A one-dimensional cluster A₃B₂ with contact forces

The real line holds three bosons A of mass 5 and two bosons B of mass 1. H = Σpᵢ²/2mᵢ + Σgᵢⱼδ(xᵢ − xⱼ) over ten pairs (ħ = 1), where g(AA) = −1, g(AB) = −3 and g(BB) = 0. Is A₃B₂ stable, and where is the bottom E of its spectrum?

Decimal bounds, including those on the margin of stability, are rounded outwards (lower ones down, upper ones up). Percentages come from the printed bounds.

A pair of reduced mass μ has the cusp exp(−κ|x|), with κ = −μg: κ(AA) = 1 × 5/2 = 5/2, κ(AB) = 3 × 5/6 = 5/2 and κ(BB) = 0 × 1/2 = 0. So A₂ is bound at −½ × 5/2 × 1 = −5/4 and AB is bound at −½ × 5/2 × 3 = −15/4.

Hall–Post: the internal kinetic energy is the sum of the pairs' relative ones with weights (mᵢ + mⱼ)/17, and each weight divides that pair's energy. That gives E ≥ −3 × (5/4)/(10/17) − 6 × (15/4)/(6/17) = −561/8 = −70.1250.

Barta: E is at least the least Hψ/ψ of any positive ψ. The product ψ of the ten cusps cancels every δ, and decays in each gap at the rate a = Σκ of the pairs spanning it. With vᵢ = −∂ᵢ ln ψ/mᵢ, the six orderings up to reflection have
ordering | a | v | Hψ/ψ = −Σ½mv² | probability
AAABB | 10, 15, 15, 15/2 | −2, −1, 0, 15/2, 15/2 | −10 − 5/2 − 225/8 − 225/8 = −275/4 | 25/151
AABAB | 10, 15, 25/2, 15/2 | −2, −1, 5/2, 1, 15/2 | −10 − 5/2 − 25/8 − 5/2 − 225/8 = −185/4 | 30/151
AABBA | 10, 15, 25/2, 10 | −2, −1, 5/2, 5/2, 2 | −10 − 5/2 − 25/8 − 25/8 − 10 = −115/4 | 45/302
ABAAB | 10, 25/2, 25/2, 15/2 | −2, −5/2, 0, 1, 15/2 | −10 − 25/8 − 5/2 − 225/8 = −175/4 | 36/151
ABABA | 10, 25/2, 25/2, 10 | −2, −5/2, 0, 5/2, 2 | −10 − 25/8 − 25/8 − 10 = −105/4 | 27/302
BAAAB | 15/2, 25/2, 25/2, 15/2 | −15/2, −1, 0, 1, 15/2 | −225/8 − 5/2 − 5/2 − 225/8 = −245/4 | 24/151
The least value, in AAABB, proves E ≥ −275/4 = −68.7500. The probabilities go as 1/Πa, halved for ABABA and BAAAB with no separate mirror image, and averaging gives E ≤ −14305/302 ≤ −47.3675.

The v need not be a gradient. Squaring ∂ᵢ + mᵢvᵢ proves E ≥ −max Σ½mv² whenever the separation speeds of two neighbours, before and after their exchange, add up to at least −2g: 2 for AA, 6 for AB and 0 for BB. The optimum rounds to this, with v reversed and negated in mirror images.
ordering | v | Σ½mv²
AAABB | −1.84, −0.84, 0.16, 6.29, 6.29 | 49.8561
AABAB | −2.27, −1.27, 1.91, 1.78, 6.82 | 49.91575
AABBA | −2.49, −1.49, 2.15, 2.15, 3.11 | 49.85325
ABAAB | −2.71, −2.41, 0.41, 1.41, 6.79 | 49.70685
ABABA | −2.98, −2.36, 0, 2.36, 2.98 | 49.9716
BAAAB | −6.7, −1, 0, 1, 6.7 | 49.89
In AAABB, for instance, AA has 2 × 1 = 2, AB has 6.13 − 0.13 = 6 with AABAB and BB has 2 × 0 = 0. Hence E ≥ −49.9716.

For an upper bound, let the rate in a gap depend freely on the two groups that it separates: a = 11.7 for A–A₂B₂, 6.8 for B–A₃B, 16.1 for A₂–AB₂, 13.9 for AB–A₂B and 13.5 for B₂–A₃.
ordering | probability | v | Σ½mv² | contacts Σga
AAABB | 0.2018 | −2.34, −0.88, 0.52, 6.7, 6.8 | 61.87 | −11.7 − 16.1 − 40.5 = −68.3
AABAB | 0.1960 | −2.34, −0.88, 2.2, 1.42, 6.8 | 46.21 | −11.7 − 48.3 − 41.7 − 20.4 = −122.1
AABBA | 0.1139 | −2.34, −0.88, 2.2, 2.2, 2.34 | 34.15 | −11.7 − 48.3 − 35.1 = −95.1
ABAAB | 0.2270 | −2.34, −2.2, 0, 1.42, 6.8 | 44.27 | −35.1 − 41.7 − 13.9 − 20.4 = −111.1
ABABA | 0.0660 | −2.34, −2.2, 0, 2.2, 2.34 | 32.22 | −35.1 − 41.7 − 41.7 − 35.1 = −153.6
BAAAB | 0.1953 | −6.8, −1.42, 0, 1.42, 6.8 | 56.32 | −20.4 − 13.9 − 13.9 − 20.4 = −68.6
The unrounded entries give E ≤ −48.6929, and sums of 3, 8 and 24 such functions, with identical particles told apart and then symmetrized, give −48.7960, −48.9938 and −49.0429 (7.5 s).

Against E ≤ −49.0429, relative gaps are 43% for Hall–Post, 40% for Barta and 1.6% for the unrounded v, whose bound is −49.8484 (20 ms). Uncertified, the optimum's multipliers (and the trial state) give probability 0.214 (0.225) to ABAAB, 0.242 (0.216) to AAABB and 0.194 (0.199) to AABAB, the trial state's three likeliest orderings, while ⟨δ⟩ is 5.58 (5.85) for AA, 4.61 (4.47) for AB and 3.03 (2.97) for BB.

The same bound on the fragments gives thresholds of at least −26.6043 for B + A₃B, at least −24.0427 for A + A₂B₂, at least −16.0537 for AB + A₂B, at least −8.8029 for A₂ + AB₂ and −5 for B₂ + A₃. So A₃B₂ is stable, by at least 22.4386, or about 46% of |E|.